Onsager's bound for 12 ions in a round harmonic trap

12 classical point ions move in three dimensions: 6 of kind A (charge q = 1, stiffness s = 1), 3 of kind B (charge q = 1, stiffness s = 4) and 3 of kind C (charge q = 1, stiffness s = 6). A pair at distance r has the energy qq′/r, and the trap gives each particle qsρ²/2, where ρ is its distance from the centre. A charge 10 of the same sign is fixed at the centre. Enclose the lowest energy E₀.

Bounds are rounded outwards (lower ones down, upper ones up). Percentage gaps come from the printed bounds.

Onsager's idea is to smear each charge over a ball of radius a. By Newton's theorem that can only lower the repulsions, and it adds the self-energy 3q²/(5a). The result is a charged fluid, whose energy is convex in its density, so it can't lie below the fluid's equilibrium.

The fluid. A layer that encloses the charge y balances at ρ³ = y/s, and adds (3/2)(sy²)^(1/3) per unit charge, whose integral is 0.9(sy⁵)^(1/3). Stiffer kinds lie inside, with empty gaps between them.
kind | y | ρ | energy
C | 10 to 13 | 1.186 to 1.294 | 41.635
B | 13 to 16 | 1.481 to 1.587 | 42.459
A | 16 to 22 | 2.52 to 2.802 | 64.024
The total is 148.118.

Smearing also raises a particle's trap energy by (3/10)qsa². The two costs are least at a³ = q/s, when the ball has the fluid's density, and then total 0.9q²/a. The table uses the unrounded a.
kind | a | cost each | cost in all
A | 1 | 0.9 | 5.400
B | 0.63 | 1.42866 | 4.286
C | 0.5503 | 1.63541 | 4.906
Subtracting 14.592 gives E₀ ≥ 133.52.

The best of 300 numerical descents gives 133.52 ≤ E₀ ≤ 139.48. Its particles lie at these ρ:
kind | fluid | crystal | 2a | median distance to the nearest particle of any kind
A | 2.52–2.80 | 6 at 2.56–2.57 | 2.00 | 2.08
B | 1.48–1.59 | 3 at 1.46 | 1.26 | 1.62
C | 1.19–1.29 | 3 at 1.25 | 1.10 | 1.67

No two balls overlap in it, so the whole gap is the smeared crystal's energy above the fluid's. Relative to the correlation energy, 8.638, by which the crystal undercuts the 148.118 of the fluid, the gap is 69%. Other shapes, each at its best size, do no better:
smearing | lower bound | gap
hollow spheres | 132.79 | 77%
Gaussian clouds | 133.03 | 75%
balls of one radius, 0.693 | 132.54 | 80%

By the virial theorem the trap holds a third of E₀, so in any ground state its energy is between 44.50 and 46.50.